Sums of squares for a spin-½ chain with XZ, ZX, YY and X terms

Each site n ∈ ℤ has a spin ½, with Pauli matrices Xₙ, Yₙ, Zₙ, and

H = Σₙ [XₙZₙ₊₁ + ZₙXₙ₊₁ − 0.5 YₙYₙ₊₁ + 2 Xₙ].

Bound the ground-state energy per site, e, by writing H as a constant plus squares.

Bounds are rounded outwards (lower ones down, upper ones up), but values after ≈ are rounded to the nearest. Gaps come from the printed numbers, unless stated otherwise.

Term by term, e ≥ −4.5. Anticommuting terms do better, with a term shared among its translates where that helps: (X₁Z₂ − 0.5Y₂Y₃ + 2X₂)² = 5.25 and (0.5Z₁X₂ + 0.5Z₂X₃)² = 0.5, so e ≥ −√5.25 − √0.5 ≥ −2.999.

A square A†A has a nonnegative mean, and a Pauli string's lies in [−1, 1]. Write ≃ for equality once summed over translates.
A = 7 + 5X₁ + 5Z₁X₂ has A†A = 99 + 70X₁ + 70Z₁X₂.
B = 3 + 2X₂ + 2X₁Z₂ − Y₂Y₃ has B†B = 18 + 12X₂ + 12X₁Z₂ − 6Y₂Y₃ ≃ 18 + 12X₁ + 12X₁Z₂ − 6Y₁Y₂.
The summand of H is then ≃ (1/70) A†A + (1/12) B†B − 102/35, so e ≥ −102/35 ≈ −2.9143.

A better choice:
C = 7 + 6X₂ + iY₂ + 4X₁Z₂ − 2Y₂Y₃ has C†C = 106 + 84X₂ − 12Z₂ + 8X₁X₂ + 56X₁Z₂ − 28Y₂Y₃ ≃ 106 + 84X₁ − 12Z₁ + 8X₁X₂ + 56X₁Z₂ − 28Y₁Y₂.
D = 6 − 2iY₁ + 3X₂ + 3Z₁X₂ + 4Z₂X₃ has D†D = 74 + 18Z₁ + 36X₂ − 12X₁X₂ + 36Z₁X₂ + 48Z₂X₃ ≃ 74 + 36X₁ + 18Z₁ − 12X₁X₂ + 84Z₁X₂.
The summand of H is then ≃ (1/56) C†C + (1/84) D†D − 233/84 + (1/14) X₁, so e ≥ −233/84 − 1/14 = −239/84 ≈ −2.8452.

Matrix-product states of bond dimension χ give e ≤ −2.77967 (χ = 2) and −2.780040 (χ = 4 to 32). From its unrounded means, the best has ⟨C†C⟩ = 1.344 and ⟨D†D⟩ = 2.18. With their weights these contribute 0.0240 + 0.0260 = 0.0500 to its excess of about 0.0652 over −239/84, and the leftover strings the rest. The best product state found has −2.598076, which puts the correlation energy at about 0.181964. Gaps to −2.780040 below are fractions of that.

A semidefinite program finds the best squares built from all strings, of limited length, in a window of sites, with leftover terms of H bounded by their size:

most factors | most sites spanned | window | strings | e ≥ | gap | time
1 | 1 | 4 | 13 | −2.905 | 69% | 0.01 s
1 | 1 | 12 | 37 | −2.892 | 62% | 0.02 s
2 | 2 | 4 | 40 | −2.7836 | 2.0% | 0.03 s
2 | 2 | 10 | 112 | −2.78029 | 0.14% | 0.3 s
2 | 3 | 6 | 100 | −2.78015 | 0.060% | 0.2 s
3 | 3 | 4 | 112 | −2.7836 | 2.0% | 0.1 s
3 | 3 | 6 | 208 | −2.780110 | 0.038% | 3 s
2 | 3 | 10 | 184 | −2.780059 | 0.010% | 3 s

So −2.780059 ≤ e ≤ −2.780040. The lower bound comes from the row (2, 3, 10), by a separate certificate that is not printed. The row (2, 3, 6) falls from −2.78015 to −2.78024 when the squares may not use Yₙ anywhere, −2.78020 without Zₙ, −2.78020 without Xₙ, −2.78017 without XₙXₙ₊₁, −2.78017 without ZₙZₙ₊₁, −2.78016 without YₙZₙ₊₁ and −2.78016 without ZₙYₙ₊₁. Dropping the identity alone widens its unrounded gap by under 4%. Other strings, which it uses no more than these, were not tested.

uncertified mean | best row's optimum | trial state
XₙZₙ₊₁ | −0.540 | −0.540
ZₙXₙ₊₁ | −0.540 | −0.540
YₙYₙ₊₁ | 0.251 | 0.251
Xₙ | −0.787 | −0.787
Zₙ | 0.496 | 0.496
XₙXₙ₊₁ | 0.586 | 0.586